A one-dimensional cluster A₂BC with contact forces

The real line holds two bosons A of mass 4, one particle B of mass 2 and one particle C of mass 1. H = Σpᵢ²/2mᵢ + Σgᵢⱼδ(xᵢ − xⱼ) over six pairs (ħ = 1), where g(AA) = −1, g(AB) = −2, g(AC) = −1 and g(BC) = 1. Is A₂BC stable, and where is the bottom E of its spectrum?

Decimal bounds, including those on the margin of stability, are rounded outwards (lower ones down, upper ones up). Percentages come from the printed bounds.

A pair of reduced mass μ has the cusp exp(−κ|x|), with κ = −μg: κ(AA) = 1 × 2 = 2, κ(AB) = 2 × 4/3 = 8/3, κ(AC) = 1 × 4/5 = 4/5 and κ(BC) = −1 × 2/3 = −2/3. So A₂ is bound at −½ × 2 × 1 = −1, AB is bound at −½ × 8/3 × 2 = −8/3 and AC is bound at −½ × 4/5 × 1 = −2/5.

Hall–Post: the internal kinetic energy is the sum of the pairs' relative ones with weights (mᵢ + mⱼ)/11, and each weight divides that pair's energy. Dropping the BC repulsion leaves E ≥ −1/(8/11) − 2 × (8/3)/(6/11) − 2 × (2/5)/(5/11) = −23243/1800 ≥ −12.9128.

Barta: E is at least the least Hψ/ψ of any positive ψ. The product ψ of the six cusps cancels every δ, and decays in each gap at the rate a = Σκ of the pairs spanning it. With vᵢ = −∂ᵢ ln ψ/mᵢ, the six orderings up to reflection have
ordering | a | v | Hψ/ψ = −Σ½mv² | probability, rounded to sum to 1
AABC | 82/15, 104/15, 14/15 | −41/30, −11/30, 3, 14/15 | −1681/450 − 121/450 − 9 − 98/225 = −336/25 | 0.2053
AACB | 82/15, 104/15, 14/3 | −41/30, −11/30, 34/15, 7/3 | −1681/450 − 121/450 − 578/225 − 49/9 = −2704/225 | 0.0410
ABAC | 82/15, 24/5, 14/15 | −41/30, 1/3, 29/30, 14/15 | −1681/450 − 1/9 − 841/450 − 98/225 = −1384/225 | 0.2965
ABCA | 82/15, 24/5, 82/15 | −41/30, 1/3, −2/3, 41/30 | −1681/450 − 1/9 − 2/9 − 1681/450 = −1756/225 | 0.0506
ACAB | 82/15, 24/5, 14/3 | −41/30, 2/3, 1/30, 7/3 | −1681/450 − 2/9 − 1/450 − 49/9 = −2116/225 | 0.0593
BAAC | 14/3, 24/5, 14/15 | −7/3, −1/30, 29/30, 14/15 | −49/9 − 1/450 − 841/450 − 98/225 = −1744/225 | 0.3473
The least value, in AABC, proves E ≥ −336/25 = −13.4400. The probabilities go as 1/Πa, and averaging with their unrounded values gives E ≤ −8.7202.

The v need not be a gradient. Squaring ∂ᵢ + mᵢvᵢ proves E ≥ −max Σ½mv² whenever the separation speeds of two neighbours, before and after their exchange, add up to at least −2g: 2 for AA, 4 for AB, 2 for AC and −2 for BC. The optimum rounds to this, with v reversed and negated in mirror images.
ordering | v | Σ½mv²
AABC | −1.19, −0.19, 2.42, 0.71 | 9.01285
AACB | −1.24, −0.24, 2.16, 1.87 | 9.0201
ABAC | −1.56, −0.08, 1.31, 1.18 | 9.002
ABCA | −1.48, 0.34, −0.66, 1.47 | 9.036
ACAB | −1.36, 0.49, 0.09, 2.27 | 8.98835
BAAC | −2.53, −0.01, 0.99, 1.14 | 9.0111
In BAAC, for instance, BA has 2.52 + 1.48 = 4 with ABAC, AA has 2 × 1 = 2 and AC has 0.15 + 1.85 = 2 with BACA. Hence E ≥ −9.036.

For an upper bound, let the rate in a gap depend freely on the two groups that it separates: a = 5.5 for A–ABC, 4.8 for B–A₂C, 1 for C–A₂B, 6.3 for A₂–BC and 5.3 for AB–AC.
ordering | probability, rounded to sum to 1 | v | Σ½mv² | contacts Σga
AABC | 0.2368 | −1.375, −0.2, 2.65, 1 | 11.38 | −5.5 − 12.6 + 1 = −17.1
AACB | 0.0493 | −1.375, −0.2, 1.5, 2.4 | 10.75 | −5.5 − 6.3 + 4.8 = −7
ABAC | 0.2815 | −1.375, 0.1, 1.075, 1 | 6.603 | −11 − 10.6 − 1 = −22.6
ABCA | 0.0512 | −1.375, 0.1, −0.2, 1.375 | 7.593 | −11 + 5.3 − 5.5 = −11.2
ACAB | 0.0587 | −1.375, 0.2, 0.125, 2.4 | 9.593 | −5.5 − 5.3 − 9.6 = −20.4
BAAC | 0.3225 | −2.4, −0.125, 1.075, 1 | 8.603 | −9.6 − 5.3 − 1 = −15.9
The unrounded entries give E ≤ −8.8441, and sums of 3, 8 and 24 such functions, with identical particles told apart and then symmetrized, give −8.8722, −8.9027 and −8.9091 (1.4 s).

Against E ≤ −8.9091, relative gaps are 45% for Hall–Post, 51% for Barta and 1.1% for the unrounded v, whose bound is −9.0096 (20 ms). Dropping the BC repulsion lowers that to −9.913. Uncertified, the optimum's multipliers (and the trial state) give probability 0.303 (0.308) to BAAC, 0.246 (0.272) to ABAC and 0.284 (0.257) to AABC, the trial state's three likeliest orderings, while ⟨δ⟩ is 3.17 (3.26) for AA, 3.40 (3.35) for AB, 0.95 (0.94) for AC and 0.66 (0.72) for BC.

The same bound on the fragments gives thresholds of at least −8.4326 for C + A₂B, −46/15 for AB + AC, at least −2.7088 for A + ABC, at least −2.3385 for B + A₂C and −1 for A₂ + BC. So A₂BC is stable, by at least 0.4765, or about 5.3% of |E|.